The third electron miniband of a nonpolar ZnO/MgZnO superlattice with six layers in 13.1 nm

At zero in-plane momentum, an electron's envelope u(z) has H = −(d/dz) p (d/dz) + V, with p = (38.1/m) meV nm² for a relative mass m. These model layers repeat without end:

layer | material | d (nm) | V (meV) | m
1 | Mg0.3Zn0.7O | 0.8 | 420 | 0.3
2 | ZnO | 4 | 0 | 0.24
3 | Mg0.3Zn0.7O | 1 | 420 | 0.3
4 | ZnO | 4 | 0 | 0.24
5 | Mg0.3Zn0.7O | 0.8 | 420 | 0.3
6 | ZnO | 2.5 | 0 | 0.24

Enclose miniband 3 for all Bloch vectors, in meV.

All bounds are rounded outwards (lower ones down, upper ones up). Widths, gaps and percentages come from the printed bounds.

A free (Neumann) cut lets u jump, so it can only lower the levels. A hard (Dirichlet) one forces u = 0, and can only raise them. Neither leaves any dependence on the Bloch vector. Cutting all six interfaces leaves boxes with levels V + p(jπ/d)², from j = 0 if free and j = 1 if hard. Here p ≈ 127, 158.75, 127, 158.75, 127, 158.75 and pπ²/d² ≈ 1958, 97.9, 1253, 97.9, 1958, 251. Rounded outwards, the free levels start 0, 0, 0, 97 and the hard ones 98, 98, 251, 392.

Cutting through the middles of layers 1, 3 and 5 leaves three wells.

between layers | lowest free levels ≥ | lowest hard levels ≤
1 and 3 | 42.9, 174.9 | 64.8, 259.7
3 and 5 | 42.9, 174.9 | 64.8, 259.7
5 and 1 | 72.8, 312.4 | 139.8, 563.4

Sorted, these put miniband 3 in [72.8, 139.8] and miniband 4 above 174.9, which proves a gap between them.

Each level is certified by a count. A layer's solution with end values u and w gives ⟨H − E⟩ = a(u² + w²) − 2buw, where q = √(|E − V|/p), a = pq cot qd and b = pq/sin qd (hyperbolic if E < V). Adding these forms gives an exact Schur complement, a cyclic matrix in which neighbouring interfaces couple by −b (the last by +b if u is antiperiodic). So the levels below E number Σ ⌊qd/π⌋, over layers with E > V, plus that matrix's negative pivots (Wittrick–Williams).

By Floquet theory the bottom of miniband 3 is the third periodic level. At E = 100.3, with p and q unrounded in the later columns:

layer | E − V | q | qd | a | b
1 | −319.7 | 1.5866 | 1.269 | 236.057 | 122.967
2 | 100.3 | 0.7949 | 3.179 | 3330.549 | −3332.939
3 | −319.7 | 1.5866 | 1.587 | 219.110 | 86.064
4 | 100.3 | 0.7949 | 3.179 | 3330.549 | −3332.939
5 | −319.7 | 1.5866 | 1.269 | 236.057 | 122.967
6 | 100.3 | 0.7949 | 1.987 | −55.802 | 137.973

From the interface before layer 1, the diagonal is 180.255, 3566.606, 3549.659, 3549.659, 3566.606, 180.255 and the corner entry −137.973. These rounded entries have pivots 180, 3483, 360, 3529, 419, 0.42, of the same signs as the exact ones, so the count is 2 + 0 = 2 and the bottom is above 100.3.

The top of miniband 3 is the third antiperiodic level. At E = 103.5:

layer | E − V | q | qd | a | b
1 | −316.5 | 1.5786 | 1.263 | 235.35 | 123.27
2 | 103.5 | 0.8074 | 3.230 | 1449.71 | −1455.36
3 | −316.5 | 1.5786 | 1.579 | 218.30 | 86.38
4 | 103.5 | 0.8074 | 3.230 | 1449.71 | −1455.36
5 | −316.5 | 1.5786 | 1.263 | 235.35 | 123.27
6 | 103.5 | 0.8074 | 2.019 | −61.57 | 142.20

From the interface before layer 1, the diagonal is 173.78, 1685.06, 1668.01, 1668.01, 1685.06, 173.78 and the corner entry 142.20. These rounded entries have pivots 174, 1598, 342, 1646, 398, −0.45, of the same signs as the exact ones, so the count is 2 + 1 = 3 and the top is below 103.5.

Bisecting on the same count gives the levels for each choice of cut:

cut at | bottom ≥ | top ≤ | excess over the last row's width | time
every interface | 0 | 251 | 7997% | –
every barrier | 72.8 | 139.8 | 2061% | 0.5 s
middle of layer 1 only | 86.9 | 117.1 | 874% | 0.1 s on average
middle of layer 2 only | 58 | 188 | 4094% | –
middle of layer 3 only | 100.35 | 103.45 | none to these digits | –
middle of layer 4 only | 58 | 188 | 4094% | –
middle of layer 5 only | 86.9 | 117.1 | 874% | –
middle of layer 6 only | 100.3 | 189.5 | 2777% | –
no cut | 100.35 | 103.45 | – | 80 ms

The free cut in layer 1 loses about 13 at the bottom. Adding γu² just after it and subtracting γu² just before it changes nothing in the uncut crystal, but makes the bound 96.11 at γ = −88, 100.31 at γ = −180 and 72.43 at γ = −350 meV nm. These γ are chosen from the uncut crystal's edge state, as about half, once and twice its p(du/dz)/u ≈ −176 there.

With no cut, the bottom is also at most 100.36 and the top at least 103.44, so the width lies in [3.08, 3.10]. Miniband 2 ends in [57.49, 57.50], so the gap below lies in [42.85, 42.87]. Miniband 4 starts in [189.48, 189.49], so the gap above lies in [86.03, 86.05].